What does it cost to align the spins of No⁶⁹⁺?

No⁶⁹⁺ (arsenic-like nobelium) has 33 electrons and a fixed nucleus, with H = Σᵢ(−½∇ᵢ² − 102/rᵢ) + W (continuum, nonrelativistic, atomic units), where W sums 1/rᵢⱼ over 528 pairs. Bound the lowest energy E(S) at total spin S = 1/2, 5/2, 11/2, 15/2, 21/2, 23/2, 25/2, 31/2 and 33/2, and compare it with the ground state's, E₀.

Bounds, including those on the percentage cost of full polarization, are rounded outwards (lower ones down, upper ones up). Gaps and percentages come from the printed numbers.

The Hartree–Fock determinant [Ar] 3d¹⁰ 4s² 4p³ ⁴S° gives E₀ ≤ −28500. A multiplet of spin S or more has a component with 33/2 + S electrons up and 33/2 − S down, which fill levels separately. Without W, shell n holds n² of each at −5202/n²:

S | up, by shell | down, by shell | Σ 1/(2n²) | E(S) ≥
1/2 | 1 + 4 + 9 + 3 | 1 + 4 + 9 + 2 | 101/32 | −32838
5/2 | 1 + 4 + 9 + 5 | 1 + 4 + 9 | 101/32 | −32838
11/2 | 1 + 4 + 9 + 8 | 1 + 4 + 6 | 37/12 | −32079
15/2 | 1 + 4 + 9 + 10 | 1 + 4 + 4 | 437/144 | −31574
21/2 | 1 + 4 + 9 + 13 | 1 + 4 + 1 | 853/288 | −30815
23/2 | 1 + 4 + 9 + 14 | 1 + 4 | 47/16 | −30562
25/2 | 1 + 4 + 9 + 15 | 1 + 3 | 91/32 | −29587
31/2 | 1 + 4 + 9 + 16 + 2 | 1 | 127/50 | −26427
33/2 | 1 + 4 + 9 + 16 + 3 | 0 | 103/50 | −21433

This already excludes S ≥ 31/2 for the ground state. Smearing the 33 electrons to Gaussians of width s lowers their repulsion, and their difference from a screening charge (charges q shaped like exp(−r²/a²)) has a positive Coulomb energy. Dropping that square gives Onsager's inequality W ≥ Σᵢu(rᵢ) − D, with u(r) = maxₛ[Σq erf(r/√(a² + s²))/r − 1/(√(2π)s)] and D = ΣΣqq′/√(π(a² + a′²)). That leaves independent electrons, whose lowest levels we add up. In −½∇² − 102/r + u with no condition on the spin, (q, a) = (1.6, 0.014), (5.4, 0.038), (16.9, 0.1), (9, 0.22) gives D ≤ 4200.44 and, per electron, the lower bounds 1s² −4775.88, 2s² −988.14, 2p⁶ −967.00, 3s² −371.98, 3p⁶ −361.74, 3d¹⁰ −342.75, 4s² −190.48, 4p³ −185.72, so E₀ ≥ −24610.06 − 4200.44 ≥ −28811.

Refitting the screening for each S, and taking a determinant of that spin, brackets each excitation energy:

S | determinant | E(S) ≤ | E(S) ≥ | E(S) − E₀
1/2 | [Ar] 3d¹⁰ 4s² 4p³ | −28499 | −28811 | 0 to 312
5/2 | [Ar] 3d¹⁰ 4s 4p³ 4d | −28487 | −28798 | 0 to 324
11/2 | [Ar] 3d⁷ 4s 4p³ 4d⁴ | −28001 | −28294 | 206 to 810
15/2 | [Ar] 3d⁵ 4s 4p³ 4d⁵ 4f | −27659 | −27941 | 559 to 1152
21/2 | [Ne] 3s² 3p³ 3d⁵ 4s 4p³ 4d⁵ 4f⁴ | −27075 | −27337 | 1163 to 1736
23/2 | [Ne] 3s 3p³ 3d⁵ 4s 4p³ 4d⁵ 4f⁵ | −26871 | −27125 | 1375 to 1940
25/2 | 1s² 2s² 2p⁵ 3s 3p³ 3d⁵ 4s 4p³ 4d⁵ 4f⁶ | −26059 | −26297 | 2203 to 2752
31/2 | 1s² 2s 2p³ 3s 3p³ 3d⁵ 4s 4p³ 4d⁵ 4f⁷ 5s 5p | −23437 | −23623 | 4877 to 5374
33/2 | 1s 2s 2p³ 3s 3p³ 3d⁵ 4s 4p³ 4d⁵ 4f⁷ 5s 5p² | −18694 | −18841 | 9659 to 10117

Here are the certificates for four of these rows. For S = 5/2, (q, a) = (1.6, 0.014), (5.5, 0.039), (16.9, 0.1), (9, 0.22) and D ≤ 4221.53 (the unrounded sum of self-energies near 72.9, 309, 1139, 147 and cross terms near 240, 302, 73.7, 977, 250, 710). For S = 11/2, (q, a) = (1.7, 0.014), (5.9, 0.04), (14, 0.1), (11.4, 0.23) and D ≤ 3973.34 (the unrounded sum of self-energies near 82.4, 347, 782, 225 and cross terms near 267, 266, 94.9, 865, 325, 718). For S = 23/2, (q, a) = (1.6, 0.014), (5.7, 0.04), (9.1, 0.09), (16.6, 0.22) and D ≤ 3611.77 (the unrounded sum of self-energies near 72.9, 324, 367, 500 and cross terms near 243, 180, 136, 594, 477, 717). For S = 33/2, (q, a) = (1.5, 0.022), (5.3, 0.059), (14, 0.15), (12, 0.28) and D ≤ 2695.29 (the unrounded sum of self-energies near 40.8, 190, 521, 205 and cross terms near 142, 156, 72.3, 519, 251, 597). Lower bounds on the filled levels:

subshell | S = 5/2 | S = 11/2 | S = 23/2 | S = 33/2
1s | 1↑ 1↓ −4776.34 | 1↑ 1↓ −4786.37 | 1↑ 1↓ −4811.14 | 1↑ −4922.87
2s | 1↑ 1↓ −987.25 | 1↑ 1↓ −998.20 | 1↑ 1↓ −1015.84 | 1↑ −1070.71
2p | 3↑ 3↓ −966.24 | 3↑ 3↓ −977.41 | 3↑ 3↓ −996.35 | 3↑ −1060.04
3s | 1↑ 1↓ −371.32 | 1↑ 1↓ −377.64 | 1↑ −386.29 | 1↑ −407.48
3p | 3↑ 3↓ −361.07 | 3↑ 3↓ −367.85 | 3↑ −377.30 | 3↑ −401.12
3d | 5↑ 5↓ −341.92 | 5↑ 2↓ −350.00 | 5↑ −361.24 | 5↑ −388.59
4s | 1↑ −190.08 | 1↑ −192.44 | 1↑ −195.38 | 1↑ −203.77
4p | 3↑ −185.31 | 3↑ −187.81 | 3↑ −190.99 | 3↑ −200.19
4d | 1↑ −176.82 | 4↑ −179.69 | 5↑ −183.32 | 5↑ −193.29
4f | empty | empty | 5↑ −174.25 | 7↑ −183.77
5s | empty | empty | empty | 1↑ −121.66
5p | empty | empty | empty | 2↑ −119.69

So E(5/2) ≥ −24575.71 − 4221.53 ≥ −28798, E(11/2) ≥ −24320.61 − 3973.34 ≥ −28294, E(23/2) ≥ −23512.65 − 3611.77 ≥ −27125 and E(33/2) ≥ −16145.71 − 2695.29 ≥ −18841. As −28294 > −28500, every ground state of No⁶⁹⁺ has S ≤ 9/2. S = 5/2 is not excluded: its determinant is 13 above the best one, but its gap is 311. Between neighbouring rows the bounds prove E(5/2) < E(11/2), E(11/2) < E(15/2), E(15/2) < E(21/2), E(23/2) < E(25/2), E(25/2) < E(31/2) and E(31/2) < E(33/2).

Each gap, split by evaluating the steps in the determinant, against its exchange energy X (uncertified):

S | gap | smearing loss | dropped square | the rest | X | gap/X
1/2 | 312 | 138 | 171 | 3 | 333 | 0.94
5/2 | 311 | 138 | 170 | 3 | 335 | 0.93
11/2 | 293 | 129 | 162 | 2 | 324 | 0.90
15/2 | 282 | 124 | 155 | 3 | 320 | 0.88
21/2 | 262 | 114 | 145 | 3 | 319 | 0.82
23/2 | 254 | 109 | 142 | 3 | 321 | 0.79
25/2 | 238 | 103 | 134 | 1 | 312 | 0.76
31/2 | 186 | 78 | 107 | 1 | 292 | 0.64
33/2 | 147 | 55 | 91 | 1 | 266 | 0.55

From S = 1/2 to 33/2 the antiparallel pairs, which no Fermi hole keeps apart, go from 272 to 0, and the smearing loss from 41% to 21% of X. Full polarization costs between 33.8% and 35.2% of the total binding energy.